The saturation field of a Heisenberg magnet on an infinite chain of linked triangles

Site i has spin sᵢ and spin vector Sᵢ (ħ = 1). H is the sum of h over all shifts of the site numbers by multiples of 3. When −BΣᵢ Sᵢᶻ is added, the fully polarized state is a ground state exactly when B ≥ B*. Enclose B* for
  (a) h = 3S₁·S₂ + S₁·S₃ + 2S₂·S₃ + 3S₃·S₄, with all spins 1/2
  (b) h = 3S₁·S₂ + 3S₁·S₃ + S₂·S₃ + 4S₃·S₄, with all spins 3/2
  (c) h = 3S₁·S₂ + 2S₁·S₃ + 3S₂·S₃ + 2S₃·S₄, with all spins 1/2

Bounds are rounded outwards (lower ones down, upper ones up). Percentages come from the rounded numbers as printed.

(a) Put nᵢ = sᵢ − Sᵢᶻ ≥ 0 and let J be the couplings. Counted from the polarized state, the energy is Σ Jnᵢnⱼ + Σ (B − Σⱼ Jsⱼ)nᵢ plus the transverse exchange. With |A|² = A†A, that exchange is the cross part of W/2, where
  W = (7/44)|S₁⁺ + 2S₂⁺|² + (1/22)|2S₁⁺ + 3S₂⁺|² + (1/4)|4S₃⁺ + 3S₄⁺|² + (13/22)|S₁⁺ + 2S₂⁺ + S₃⁺|² + (3/22)|S₁⁺ + 3S₂⁺ + S₃⁺|² + (3/22)|2S₁⁺ + 3S₂⁺ + S₃⁺|² + translates.
The rest of W is Σ κᵢSᵢ⁻Sᵢ⁺, and Sᵢ⁻Sᵢ⁺ = nᵢ(2sᵢ + 1 − nᵢ) ≤ 2sᵢnᵢ. Both W and Σ Jnᵢnⱼ are nonnegative and can be dropped. So no number of flips lowers the energy once B ≥ Σⱼ Jsⱼ + κᵢsᵢ at every site:
site | Σⱼ Jsⱼ | κᵢ | field
1 | 7/2 | 7/44 + 2/11 + 9/4 + 13/22 + 3/22 + 6/11 = 85/22 | 239/44
2 | 5/2 | 7/11 + 9/22 + 26/11 + 27/22 + 27/22 = 129/22 | 239/44
3 | 3 | 4 + 13/22 + 3/22 + 3/22 = 107/22 | 239/44
So B* ≤ 239/44.

One magnon, made by Σ uᵢSᵢ⁻, lowers the energy if B < Σ Jsᵢsⱼ(uᵢ − uⱼ)²/Σ sᵢuᵢ². With u = (4, −3, 3), changing sign from cell to cell,
  B* ≥ [(3/2)·7² + (1/4)·1² + (1/2)·6²]/[(1/2)·4² + 3²] = 367/68 ≥ 5.3970.

Hence 5.3970 ≤ B* ≤ 5.4319, a gap of 0.65% of the lower bound.

(b) Now
  W = (1/2)|S₁⁺ + 4S₂⁺|² + (1/6)|3S₁⁺ + 4S₃⁺|² + (12/7)|S₃⁺ + S₄⁺|² + (4/21)|4S₃⁺ + 3S₄⁺|² + |S₁⁺ + S₂⁺ + S₃⁺|² + translates.
It is enough that B reach these fields:
site | Σⱼ Jsⱼ | κᵢ | field
1 | 15 | 1/2 + 3/2 + 12/7 + 12/7 + 1 = 45/7 | 345/14
2 | 6 | 8 + 1 = 9 | 39/2
3 | 12 | 8/3 + 12/7 + 64/21 + 1 = 59/7 | 345/14
So B* ≤ 345/14.

With u = (5, −1, −4) in every cell,
  B* ≥ [(27/4)·6² + (63/4)·9² + (9/4)·3²]/[(3/2)·5² + (3/2)·1² + (3/2)·4²] = 171/7 ≥ 24.4285.

Hence 24.4285 ≤ B* ≤ 24.6429, a gap of 0.88% of the lower bound.

(c) Now
  W = 2|S₃⁺ + S₄⁺|² + |S₁⁺ + S₂⁺ + S₃⁺|² + |S₁⁺ + 2S₂⁺ + S₃⁺|² + translates.
It is enough that B reach these fields:
site | Σⱼ Jsⱼ | κᵢ | field
1 | 7/2 | 2 + 1 + 1 = 4 | 11/2
2 | 3 | 1 + 4 = 5 | 11/2
3 | 7/2 | 2 + 1 + 1 = 4 | 11/2
So B* ≤ 11/2.

With u = (1, 0, −1) in every cell,
  B* ≥ [(3/2)·1² + 2²]/[1²] = 11/2 = 5.5. The bounds meet, so B* = 11/2 = 5.5.